Boundary terms in a cluster bound for the t–J model on a chain with triangles and four sites per cell at n = 3/4

Spin-½ electrons move on an infinite one-dimensional lattice with sites A, B, C and D in each cell, and the operators c are projected so that no site is doubly occupied. Each cell's bonds, with the far end's cell offset in brackets, are of five types:
  α: A–B, B–D
  β: A–C, C–D
  γ: A–D
  δ: B–C
  ζ: A–C(1), D–C(1)
Coordination numbers are 4 for A and D, 3 for B, and 5 for C.

  H = Σ_bonds [−t T_ij + J(S_i·S_j − (1/4) n_i n_j)],

with T_ij = Σ_σ (c†_iσ c_jσ + h.c.), n_i = n_i↑ + n_i↓ and S_i the spin at i. Here t = 1 and J = 1. There are n = 3/4 electrons per site, or 3 per cell, and e is the ground-state energy per site.

Take the cluster A0 B0 C0 D0 A1 B1 C1 D1, with sites numbered 1 to 8 in that order. Sites are named by position, so B1 is site B of cell 1. Which equalities between the means of equivalent operators raise its lower bound on e most, once the weights of H's own terms are optimized?

Bounds are rounded outwards (lower ones down, upper ones up), and a tiny safety margin can shift even round values. Gaps and percentages come from the printed numbers.

Averaging a ground state over the lattice's symmetries keeps its energy and gives equivalent terms equal means. The equivalent sites are A ~ D. So if a cluster operator h has the same total coefficient, for each type of term, as one cell of H − μ Σ n_i, then 4e − 3μ = ⟨h⟩, which is at least the lowest level λ of h over all sectors of particle number and Sᶻ. Each bound has its own best μ, and a cluster's means refer to a mixture of the lowest states of h with the right density. The cluster has the bonds α 12 24 56 68, β 13 34 57 78, γ 14 58, δ 23 67, ζ 17 47. Equal weights give
  h = −0.5(T_12 + T_13 + T_14 + T_23 + T_24 + T_34 + T_56 + T_57 + T_58 + T_67 + T_68 + T_78) − (T_17 + T_47) + 0.5(S_1·S_2 + S_1·S_3 + S_1·S_4 + S_2·S_3 + S_2·S_4 + S_3·S_4 + S_5·S_6 + S_5·S_7 + S_5·S_8 + S_6·S_7 + S_6·S_8 + S_7·S_8) − 0.125(n_1 n_2 + n_1 n_3 + n_1 n_4 + n_2 n_3 + n_2 n_4 + n_3 n_4 + n_5 n_6 + n_5 n_7 + n_5 n_8 + n_6 n_7 + n_6 n_8 + n_7 n_8) + (S_1·S_7 + S_4·S_7) − 0.25(n_1 n_7 + n_4 n_7) − μ[0.5(n_1 + n_2 + n_3 + n_4 + n_5 + n_6 + n_7 + n_8)],
and e ≥ −1.32312 at μ ≈ 0.44. The largest sector has 560 states. Some of the means that should agree are (uncertified)
  T_12 0.072, T_56 0.667;
  S_1·S_2 0.000, S_5·S_6 −0.223;
  n_1 n_2 0.724, n_5 n_6 0.298;
  T_13 0.072, T_57 0.254;
  S_1·S_3 0.000, S_5·S_7 −0.027;
  n_1 n_3 0.724, n_5 n_7 0.404;
  T_14 0.513, T_58 0.667;
  S_1·S_4 −0.365, S_5·S_8 −0.223;
  n_1 n_4 0.487, n_5 n_8 0.298;
  T_23 0.040, T_67 0.254;
  S_2·S_3 −0.720, S_6·S_7 −0.027;
  n_2 n_3 0.960, n_6 n_7 0.404;
  n_1 0.744, n_5 0.631;
  n_2 0.980, n_6 0.631;
  n_3 0.980, n_7 0.659.
The optimized weights, at μ = 0.91, round to
  h = −1.74(T_12 + T_24)/2 − 0.26(T_56 + T_68)/2 − 1.26(T_13 + T_34)/2 − 0.74(T_57 + T_78)/2 − 0.83 T_14 − 0.17 T_58 − 0.42 T_23 − 0.58 T_67 − 2(T_17 + T_47)/2 + 1.22(S_1·S_2 + S_2·S_4)/2 + 0.78(S_5·S_6 + S_6·S_8)/2 + 0.48(S_1·S_3 + S_3·S_4)/2 + 1.52(S_5·S_7 + S_7·S_8)/2 + 0.76 S_1·S_4 + 0.24 S_5·S_8 + 0.02 S_2·S_3 + 0.98 S_6·S_7 + 2(S_1·S_7 + S_4·S_7)/2 − 0.92(n_1 n_2 + n_2 n_4)/2 + 0.42(n_5 n_6 + n_6 n_8)/2 + 0.21(n_1 n_3 + n_3 n_4)/2 − 0.71(n_5 n_7 + n_7 n_8)/2 − 0.46 n_1 n_4 + 0.21 n_5 n_8 + 0.34 n_2 n_3 − 0.59 n_6 n_7 − 0.5(n_1 n_7 + n_4 n_7)/2 − 1.42(n_1 + n_4)/2 − 0.4(n_5 + n_8)/2 − 0.83 n_2 − 0.08 n_6 − 1.09 n_3 + 0.18 n_7.
With 0, 1, 2, … electrons the lowest levels are about 0.00, −3.32, −5.78, −6.72, −7.617, −7.631, −7.631, −7.610, −7.629. The proved minimum gives e ≥ [−7.63141 + 0.91 × 3]/4 ≥ −1.22536. A separate certificate, not shown, has less rounded coefficients, and its own minimum over all particle numbers gives −1.22517.

Upper bounds come from trial states. Uncorrelated sites, filled at random, have energy −0.28125. A Fermi sea with one fixed spin direction on each site in a quadrupled cell (a net spin of 0.02 per site, densities that differ by up to 0.55 on equivalent sites) gives e ≤ −0.76607. Matrix-product states of bond dimension 16, 40 and 100 give e ≤ −1.19839, −1.19949 and −1.19956. A gap is the distance from a lower bound to −1.19956, relative to the energy −0.28125 + 1.19956 = 0.91831 gained over the uncorrelated sites.

If operators F and G are equivalent in the lattice, a multiple of F − G may be added to h, and the best one forces ⟨F⟩ = ⟨G⟩. Below, operators are averaged over the permutations generated by (5 8) and (1 4). We write S_ij = ½ c†_i σ c_j + h.c. (σ being the Pauli matrices). For the five types of operator whose means disagree most, among simple ones on up to three orbitals, imposing just the most violated relation gives
  S_3·S_14 − S_7·S_58, with mean 0.014: e ≥ −1.22406;
  n_5 S_7·S_8 − n_1 S_3·S_4, with mean 0.008: e ≥ −1.22406;
  S_3·S_12 − S_7·S_56, with mean 0.006: e ≥ −1.22479;
  n_5 T_67 − n_1 T_23, with mean 0.005: e ≥ −1.22447;
  S_6·S_58 − S_2·S_14, with mean 0.005: e ≥ −1.22503.
Each step below makes such trials and keeps the best, reoptimizing all coefficients. An arrow is a translation, and ~ another symmetry.
step | F | G | their sites | ⟨F⟩, ⟨G⟩ before | both after | lower bound | its rise as a share of the starting gap
1 | S_3·S_14 | S_7·S_58 | C0 A0 D0 → C1 A1 D1 | −0.026, −0.040 | −0.029 | −1.22406 | 4.3%
2 | n_5 T_67 | n_1 T_23 | A1 B1 C1 → A0 B0 C0 | 0.231, 0.225 | 0.230 | −1.22316 | 3.5%
3 | n_6 S_5·S_7 | n_2 S_1·S_3 | B1 A1 C1 → B0 A0 C0 | −0.001, −0.005 | −0.001 | −1.22280 | 1.4%
4 | n_5 T_68 | n_1 T_24 | A1 B1 D1 → A0 B0 D0 | 0.265, 0.261 | 0.263 | −1.22237 | 1.7%
5 | n_3 S_1·S_2 | n_7 S_5·S_6 | C0 A0 B0 → C1 A1 B1 | −0.054, −0.057 | −0.055 | −1.22230 | 0.3%

At step 2 the largest mismatch, 0.006 between S_3·S_12 and S_7·S_56, would have gained 0.00028, against 0.00090 for the one kept.

Optimizing the weights of H's terms imposes 15 relations and gives −1.22517. Whole families add to that:
family | more relations | lower bound | share of that gap closed
+ n_k T_ij | 7 | −1.22324 | 7.5%
+ S_k·S_ij | 7 | −1.22335 | 7.1%
+ n_k S_i·S_j | 7 | −1.22363 | 6.0%
+ n_k n_i n_j | 3 | −1.22443 | 2.9%
+ the families on up to three orbitals together | 24 | −1.22190 | 13%
The single families' largest mismatches at the optimized weights are n_5 T_67 0.230 against n_1 T_23 0.225; S_3·S_14 −0.026 against S_7·S_58 −0.040; n_5 S_7·S_8 −0.020 against n_1 S_3·S_4 −0.028; n_1 n_2 n_3 0.429 against n_5 n_6 n_7 0.427.
The last row took 5 s from a warm start, and the five chosen relations reach 88% of its gain over their starting point.

The gap 0.02234 of the best bound splits among the terms of H by the difference of their uncertified means:
term | coefficient per site | mean in the bound | in the best trial state | part of the gap
T_ij on α bonds | −0.5 | 0.3381 | 0.3101 | 0.014
S_i·S_j on α bonds | 0.5 | −0.0903 | −0.0796 | 0.005
n_i n_j on α bonds | −0.125 | 0.5455 | 0.5604 | −0.002
T_ij on β bonds | −0.5 | 0.2079 | 0.2370 | −0.015
S_i·S_j on β bonds | 0.5 | −0.0214 | −0.0223 | −0.0005
n_i n_j on β bonds | −0.125 | 0.5550 | 0.5369 | 0.002
T_ij on γ bonds | −0.25 | 0.4607 | 0.4888 | −0.007
S_i·S_j on γ bonds | 0.25 | −0.3475 | −0.3560 | −0.002
n_i n_j on γ bonds | −0.0625 | 0.5002 | 0.4746 | 0.002
T_ij on δ bonds | −0.25 | 0.3283 | 0.2672 | 0.015
S_i·S_j on δ bonds | 0.25 | −0.3415 | −0.3149 | 0.007
n_i n_j on δ bonds | −0.0625 | 0.5910 | 0.6086 | −0.001
T_ij on ζ bonds | −0.5 | 0.3972 | 0.4005 | −0.002
S_i·S_j on ζ bonds | 0.5 | −0.1122 | −0.1047 | 0.004
n_i n_j on ζ bonds | −0.125 | 0.5049 | 0.4866 | 0.002

Result: −1.22190 ≤ e ≤ −1.19956, a gap of 2.4%. The lower bound comes from adding the families on up to three orbitals together, by a separate certificate that is not shown. The best mean-field energy found, −0.76607, is too high by 0.43349 to 0.45583.